A particle in a wavy disc with the harmonics 1 and 3

A hard wall follows (0.6ρ cos t, ρ sin t), with ρ = 1 + 0.3 cos t − 0.05 cos 3t. Bound the lowest eigenvalue λ of the continuum −∇² inside.

Bounds, including those on the sums u and v, are rounded outwards (lower ones down, upper ones up). Percentages come from the printed bounds.

The area is 0.62775π, so Faber–Krahn gives λ ≥ 9.212. In polar coordinates, these two sums solve −∇²ψ = k²ψ exactly, for k = 3.21 and 3.33:

u = J₀(3.21r) + 0.74 J₁(3.21r) cos θ − 0.69 J₂(3.21r) cos 2θ − 0.4 J₃(3.21r) cos 3θ
v = J₀(3.33r) + 0.79 J₁(3.33r) cos θ − 0.58 J₂(3.33r) cos 2θ − 0.42 J₃(3.33r) cos 3θ

Along the part of the wall that symmetry doesn't repeat, with each term rounded to three decimals and left out if that gives zero:

t | r, θ | u on the wall | v on the wall
0° | 0.750, 0.0° | −0.001 + 0.384 − 0.298 − 0.080 = 0.005 | −0.047 + 0.393 − 0.259 − 0.091 = −0.004
15° | 0.796, 24.1° | −0.076 + 0.326 − 0.209 − 0.028 = 0.013 | −0.121 + 0.329 − 0.180 − 0.031 = −0.003
30° | 0.908, 43.9° | −0.230 + 0.197 − 0.013 + 0.078 = 0.032 | −0.268 + 0.188 − 0.011 + 0.088 = −0.003
45° | 1.029, 59.0° | −0.345 + 0.084 + 0.155 + 0.143 = 0.037 | −0.369 + 0.069 + 0.128 + 0.158 = −0.014
60° | 1.100, 70.9° | −0.384 + 0.030 + 0.247 + 0.131 = 0.024 | −0.397 + 0.018 + 0.198 + 0.143 = −0.038
75° | 1.089, 80.9° | −0.379 + 0.016 + 0.301 + 0.071 = 0.009 | −0.394 + 0.011 + 0.243 + 0.078 = −0.062
90° | 1.000, 90.0° | −0.323 + 0.333 = 0.010 | −0.351 + 0.276 = −0.075
105° | 0.868, 99.1° | −0.179 − 0.049 + 0.312 − 0.050 = 0.034 | −0.220 − 0.048 + 0.266 − 0.056 = −0.058
120° | 0.733, 109.1° | 0.027 − 0.128 + 0.229 − 0.064 = 0.064 | −0.019 − 0.132 + 0.199 − 0.073 = −0.025
135° | 0.621, 121.0° | 0.229 − 0.220 + 0.114 − 0.051 = 0.072 | 0.186 − 0.232 + 0.100 − 0.059 = −0.005
150° | 0.534, 136.1° | 0.390 − 0.308 − 0.008 − 0.023 = 0.051 | 0.353 − 0.331 − 0.007 − 0.027 = −0.012
165° | 0.473, 155.9° | 0.501 − 0.379 − 0.109 + 0.008 = 0.021 | 0.469 − 0.409 − 0.097 + 0.009 = −0.028
180° | 0.450, 180.0° | 0.543 − 0.407 − 0.151 + 0.022 = 0.007 | 0.513 − 0.441 − 0.134 + 0.026 = −0.036

A fine grid with a bound on the second derivative proves u ≥ 0.0042 and v ≤ −0.0027 on the whole wall. As v(0) = 1, a nodal domain of v lies inside, so λ ≤ 3.33² = 11.0889. If u were negative somewhere inside, that nodal domain would have the level 3.21², and so by Faber–Krahn an area of at least 0.5612π. For r ≤ 0.3, |Jₘ(x)| ≤ (x/2)ᵐ/m! gives u ≥ J₀(0.963) − 0.444 > 0. The remaining area 0.53775π is too small. So u is positive, and by Barta λ ≥ 3.21² = 10.3041. Linear programs for the coefficients, which must leave a margin for the gaps in the grid, give:

highest order | lower | upper | gap/upper | time
0 | 4.72 | none found | – | 0.1 s
1 | 5.7 | 15.2 | 63% | 0.3 s
2 | 9.5 | 12.4 | 23% | 0.3 s
4 | 10.63 | 10.93 | 2.7% | 0.4 s
7 | 10.758 | 10.794 | 0.33% | 0.6 s
11 | 10.7710 | 10.7808 | 0.091% | 0.8 s
17 | 10.7728 | 10.7791 | 0.058% | 1.3 s

The best lower bound, 10.7728, beats Faber–Krahn by 17%.